How a Zeeman field on N4 polarizes the rest of 1,2,4-oxadiazole

1,2,4-Oxadiazole, C₂H₂N₂O, is the planar ring O–N–CH–N–CH, numbered 1 to 5 in that order. The ring atoms lie on a circle in the yz plane, with z pointing from its centre to O1 and numbers increasing from +z towards +y, and outside bonds are radial. It has O1–N2 = 1.37, N2–C3 = 1.31, C3–N4 = 1.37, N4–C5 = 1.29, C5–O1 = 1.34 and C–H = 1.09 Å. Ĥ is the Coulomb Hamiltonian of 6 π electrons (30 more are frozen) in 5 orbitals: π₁² π₂² π₃² of Hartree–Fock (RHF) in cc-pVDZ, and the 2 virtual π combinations closest to the STO-3G space. Its rounded integrals define a finite-basis problem, not the continuum one. Energies are in Eh, with totals counted from E(RHF) = −260.609 Eh. The Fock levels are π₁ −0.689 (51% on O1), π₂ −0.472 (39% on N4), π₃ −0.408 (44% on N2), π₄ 0.193 (35% on C5) and π₅ 0.303. Percentages are uncertified weights of orbitals on atoms and, below, of vectors in excitations i → a of the RHF determinant (only the largest are listed).

ψ is the lowest of 50 ¹A′ states (in Cs), with energy E₀. Let O_b be the π spin S_z on atom b, in Löwdin-orthogonalized projections of the valence STO-3G functions. Adding −εO_a to Ĥ, where a is N4, changes ⟨O_b⟩ by εR_b to first order. Bound R_b, first when b is N2. Bounds are rounded outwards. Widths are taken from the printed bounds; other table entries, intermediate steps and diagnostics use unrounded values.

As an exception, the self-response's ratio to the uncoupled one comes from the printed numbers. Its range is rounded outwards.

R_b = 2⟨f|K⁻¹|g⟩, where K = Ĥ − E₀, and f and g are O_aψ and O_bψ, both triplets. An untimed diagonalization, then verified, supplies ψ and the gap in K ⪰ Δ for each symmetry in which f has a part:
symmetry | states | lowest state | Δ | f consists of | ‖f‖ | ‖g‖ | ⟨f, g⟩
³A′ | 45 | 82% π₃ → π₄ | 0.202 | 49% π₂ → π₅ and 19% π₃ → π₅ | 0.3918 | 0.3973 | 0.0086

For any x and y, with residuals r = f − Kx and s = g − Ky, J = ⟨f, y⟩ + ⟨x, s⟩ is off by ⟨r|K⁻¹|s⟩. As ‖2K⁻¹ − 1/Δ‖ ≤ 1/Δ, R_b lies in 2J + (⟨r, s⟩ ± ‖r‖‖s‖)/Δ (Barnsley–Robinson). With x = y = 0 this is (0.008635 ± 0.3918×0.3973)/0.202 ≈ [−0.73, 0.82]. Taking x = f/ω, with f's mean excitation energy ω = 0.311, and y likewise, gives 0.1299 + (0.008528 ± 0.1316×0.1790)/0.202 ≈ [0.05, 0.29]. Later rows make J stationary in larger spaces: the span of O_cψ over all atoms c, or excitations of the determinant. Widths are relative to the uncertified R_b = 0.177.
x and y | dimension | ms | 2J | centre shift | ± | R_b | relative width | R_a
x = y = 0 | 0 | 0.6 | 0 | 0.043 | 0.77 | [−0.73, 0.82] | 876% | [0.00, 1.52]
x ∝ f, y ∝ g | 1 | 0.9 | 0.13 | 0.042 | 0.117 | [0.05, 0.29] | 136% | [0.98, 1.16]
span of all O_cψ | 4 | 1 | 0.131 | 0.068 | 0.093 | [0.10, 0.30] | 113% | [1.02, 1.16]
singles | 6 | 0.9 | 0.152 | 0.091 | 0.444 | [−0.21, 0.69] | 508% | [0.87, 1.70]
up to doubles | 24 | 0.8 | 0.118 | 0.133 | 0.386 | [−0.14, 0.64] | 441% | [0.91, 1.65]
up to triples | 42 | 1 | 0.17641 | 0.00058 | 0.00134 | [0.1756, 0.1784] | 1.6% | [1.0647, 1.0670]

The 4 vectors made from the correlated ψ give an interval 3.9 times narrower than the 24 excitations of the determinant.

For all atoms, beside the uncertified sum over uncoupled RHF orbitals:
b | bonds from N4 | ⟨f, g⟩ | uncoupled | x ∝ f, y ∝ g | span of all O_cψ | up to triples | first of all the trial spaces to fix the sign
N4 | 0 | 0.1535 | 0.313 | [0.98, 1.16] | [1.02, 1.16] | [1.0647, 1.0670] | x ∝ f, y ∝ g
C3 | 1 | −0.0395 | −0.060 | [−0.39, −0.15] | [−0.37, −0.20] | [−0.2658, −0.2640] | x ∝ f, y ∝ g
C5 | 1 | −0.1146 | −0.216 | [−1.02, −0.78] | [−1.02, −0.84] | [−0.9044, −0.9007] | x ∝ f, y ∝ g
O1 | 2 | −0.0080 | −0.031 | [−0.117, −0.032] | [−0.107, −0.042] | [−0.0765, −0.0743] | x ∝ f, y ∝ g
N2 | 2 | 0.0086 | −0.006 | [0.05, 0.29] | [0.10, 0.30] | [0.1756, 0.1784] | x ∝ f, y ∝ g

Alternation of the sign with the number of bonds provably fails at O1. The uncoupled estimate has the wrong sign at N2. By the best bounds on R_a, the self-response is 3.40 to 3.41 times the uncoupled one.